Glauber dynamics of the Ising antiferromagnet in a field on the cubic lattice

Every site of the cubic lattice (each site has 6 neighbours) has a spin + or −. A configuration's weight has a factor 2/3 per bond with equal spins and 5 per +. At rate 1 each site is redrawn given the rest. Bound the generator's least nonzero decay rate Δ, for all large periodic systems whose sides are multiples of 6 cells.

All bounds and ranges are rounded outwards (lower limits down, upper ones up). The percentage width comes from the printed bounds.

Dobrushin's bound. A one-site difference between two coupled copies heals at rate 1. It spreads to a neighbour no faster than its influence, the total variation by which it changes that neighbour's law. So Δ ≥ 1 − Σ influence. Throughout, outside neighbours are treated as independent, even if shared or adjacent, which only adds cases. A site's law, as one neighbour (the partner) changes, with one row for each value of its odds:
other neighbours | odds +:− without the partner | P(+) if the partner is +, − | influence (decimals rounded up)
+++++ | 160:243 | 320/1049, 80/161 | 0.1919
++++− | 40:27 | 80/161, 20/29 | 900/4669
+++−− | 10:3 | 20/29, 5/6 | 25/174
++−−− | 15:2 | 5/6, 45/49 | 25/294
+−−−− | 135:8 | 45/49, 405/421 | 900/20629
−−−−− | 1215:32 | 405/421, 3645/3709 | 0.0208
With the largest influences rounded up, 1 − (6·0.1928) is about −0.16, so it fails.

Pairs. Minus the generator is a sum H of projectors hₓ = 1 − (conditional average over site x), which commute unless adjacent, so H² ≥ H + Σ{h,h′} over bonds. Also {h,h′} ≥ −c(h + h′), with c the two sites' maximal correlation given the rest. The largest distinct values:
their odds without each other | joint weights | c²
40:27, 40:27 | [[1600,1620], [1620,729]] | 1458000²/(3220·2349·3220·2349) = 0.03716
So the largest c equals the largest influence, and this gains nothing on Dobrushin.

The coefficient of h may depend on the other sites, which h leaves alone. An exact check shows {h,h′} + ah + a′h′ ≥ 0 with these a, listed by the site's odds without its partner, for partner +, −:
160:243 → 0.163, 0.21; 1215:32 → 0.019, 0.163; 40:27 → 0.154, 0.256; 135:8 → 0.038, 0.192; 10:3 → 0.117, 0.255; 15:2 → 0.072, 0.226
Over its bonds, a site's a add up to 6·0.163 = 0.978 amid ++++++; 0.21 + 5·0.154 = 0.98 amid +++++−; 2·0.256 + 4·0.117 = 0.98 amid ++++−−; 3·0.255 + 3·0.072 = 0.981 amid +++−−−; 2·0.038 + 4·0.226 = 0.98 amid ++−−−−; 0.019 + 5·0.192 = 0.979 amid +−−−−−; 6·0.163 = 0.978 amid −−−−−−. The largest possible sum is 0.981, so Δ ≥ 0.019.

Clusters. A semidefinite program shares the products in H² among the bonds and the connected sets of k sites, so that each set's Σb{h,h′} + Σah is ≥ 0 for every boundary. Then Δ ≥ 1 − Σa, summed over the sets that contain a site.
k | shapes | boundary cases | Δ ≥ (each a constant) | Δ ≥ (each a depends on the neighbours) | unknowns in the latter | seconds
2 | 1 | 21 | fails (≈ −0.16) | 0.0220 | 12 | 0.05
3 | 1 | 126 | fails (≈ −0.15) | 0.0458 | 41 | 0.4
4 | 3 | 830 | fails (≈ −0.13) | 0.0573 | 95 | 11
Without the positive products of non-neighbours, k = 4 gives 0.0444.

Upper bound. Δ ≤ ⟨H²⟩/⟨H⟩ for any test function. Take Σεₓuₓ, with u = 1, −1 on +, − and ε alternating in sign. With dₓ = hₓuₓ, the ratio is 1 + 2Σ_bonds Re(ε*ε′)⟨dd′⟩/Σ_sites |ε|²⟨d²⟩. Each average lies between its extremes over all boundary conditions of a surrounding patch:
patch | ⟨d²⟩ | ⟨dd′⟩ | Δ ≤
12 sites (0.04 s) | 0.361 to 0.923 | 0.05 to 0.176 | 0.675
14 sites (0.08 s) | 0.367 to 0.912 | 0.051 to 0.175 | 0.665
20 sites (3 s) | 0.383 to 0.889 | 0.054 to 0.168 | 0.636
Per cell, the last is 1 + (−6·0.054)/(0.889). So 0.0573 ≤ Δ ≤ 0.636, a width of 91% of the upper bound.